Closed-form bounds for a 15-site piece of the square lattice in the Hubbard model

The sites, with one orbital each, lie on a square grid:

 1   2   3
 4   5   6   7
 8   9  10  11
        12  13  14  15

The 20 nearest-neighbour bonds are 1–2–3, 4–5–6–7, 8–9–10–11, 12–13–14–15, 1–4, 2–5, 3–6, 4–8, 5–9, 6–10, 7–11, 10–12 and 11–13. The Hamiltonian is H = −t Σ hᵢⱼ + U Σ nᵢ↑nᵢ↓, where hᵢⱼ = Σσ (c†ᵢσ cⱼσ + h.c.) hops along a bond. Here t = 1 and U = 2.4, so energies are in units of t.

We bracket E₀, the lowest energy of this finite lattice model with 15 electrons, from the bond graph and its spectrum. Working figures are rounded, while bounds come from interval arithmetic.

Bounds are rounded outwards (lower ones down, upper ones up), and working figures to the nearest. Gaps and percentages come from the printed bounds.

The graph is bipartite, with the eight sites 1, 3, 5, 7, 8, 10, 13 and 15 on one sublattice and seven on the other, so by Lieb's theorem the ground state has spin 1/2. Its adjacency matrix A has three zero eigenvalues, and the others are ±x, where y = x² solves y⁶ − 20y⁵ + 139y⁴ − 427y³ + 612y² − 382y + 84 = 0. So x = 3.0349, 2.2709, 1.5527, 1.4142, 0.8304 and 0.7293. Dropping the repulsion gives E₀ ≥ −2Σx ≥ −19.665.

At half filling the repulsion equals 1.2Σ(nᵢ − 1)². Give each site all of its repulsion and half of each hop. Its d neighbours act as one orbital with hopping √d/2, so that star's lowest energy is 0.6 − √(0.36 + d). With one of degree 1, six of degree 2, five of degree 3 and three of degree 4, E₀ ≥ −0.5662 − 6×0.9363 − 5×1.2331 − 3×1.4881 = −16.8138.

Langer and Mattis's bound splits H − 9 by spin, into two copies of Tσ + 0.6Σsᵢ(nᵢσ − ½), where Tσ is one spin's hopping and sᵢ = 2nᵢ,−σ − 1 = ±1 is conserved. With s the diagonal matrix of those signs, each is at least −½tr√(A² + 0.36 − 0.6(As + sA)). Changing sign on one sublattice reverses only the last term, so by concavity it can be dropped:
E₀ ≥ 9 − tr√(A² + 0.36) ≈ 9 − 2(3.0936 + 2.3488 + 1.6646 + 1.5362 + 1.0245 + 0.9444) − 3×0.6 = −14.0242, and the certified bound is E₀ ≥ −14.025.

Counting closed walks avoids the eigenvalues. From tr A² = 40, Jensen's inequality gives E₀ ≥ 9 − 15√(8/3 + 0.36) ≥ −17.096. The graph has 20 bonds, 39 two-bond paths, 77 three-bond paths, 17 three-armed stars, six 4-cycles, 29 tailed 4-cycles and six 6-cycles, so tr A⁴ = 2×20 + 4×39 + 8×6 = 244 and tr A⁶ = 2×20 + 12×39 + 6×77 + 12×17 + 48×6 + 12×29 + 12×6 = 1882. The Gauss rule with these moments of y = x² has nodes at the roots of 1030y² − 9235y + 7872, 0.9539 and 8.0121, with weights 11.3601 and 3.6399. It can only overestimate √(y + 0.36), whose fourth derivative is negative, so E₀ ≥ −14.554, which recovers 83% of the 3.071 that Jensen lost.

For upper bounds, let the two spins fill the negative levels of −A with opposite staggered potentials ±Δ. At Δ = 0.7, with ω = √(x² + Δ²), each eigenvalue ±x contributes −x²/ω to the hopping energy and Δ/ω to the total staggered moment.

x | eigenvalues | ω | x²/ω | Δ/ω
3.0349 | 2 | 3.1146 | 2.9572 | 0.2247
2.2709 | 2 | 2.3763 | 2.1702 | 0.2946
1.5527 | 2 | 1.7032 | 1.4155 | 0.4110
1.4142 | 2 | 1.5780 | 1.2674 | 0.4436
0.8304 | 2 | 1.0861 | 0.6349 | 0.6445
0.7293 | 2 | 1.0109 | 0.5261 | 0.6925
0.0000 | 3 | 0.7000 | 0.0000 | 1.0000

The hopping energy is −17.9426, and the moment per site is m = 0.56145. Each site's double occupancy is (1 − mᵢ²)/4, and uneven moments only lower the total, so this spin-density wave's repulsion is at most 9(1 − m²) ≈ 6.1630, and E₀ ≤ −11.779. A self-consistent unrestricted determinant reaches −11.817, with |n↑ − n↓| = 0.66 (15), 0.63 (3), 0.62 (8), 0.61 (12), 0.59 (5), 0.58 (1), 0.54 (7), 0.53 (11), 0.51 (4), 0.50 (2, 9), 0.47 (10), 0.46 (13, 14) and 0.44 (6) on the sites in brackets.

A product of singlets puts the two-electron ground state on 2–3, 4–8, 5–9, 6–7, 10–12, 11–13 and 14–15 (1.2 − √5.44 = −1.1324 each), and leaves one electron on site 1. The other 13 bonds average to zero, so E₀ ≤ −7.926.

With the unrestricted determinant, −14.025 ≤ E₀ ≤ −11.817, a gap of 19% of that state's binding energy from separate sites. The ground state is also a trial state at any other U′, with energy E₀ + (U′ − 2.4)D, where D = Σ⟨nᵢ↑nᵢ↓⟩. Langer and Mattis's bound is −19.665 at U′ = 0 and −8.216 at U′ = 7.5, so (−8.216 + 11.817)/5.1 ≤ D ≤ (−11.817 + 19.665)/2.4. The mean double occupancy D/15 therefore lies between 0.047 and 0.218.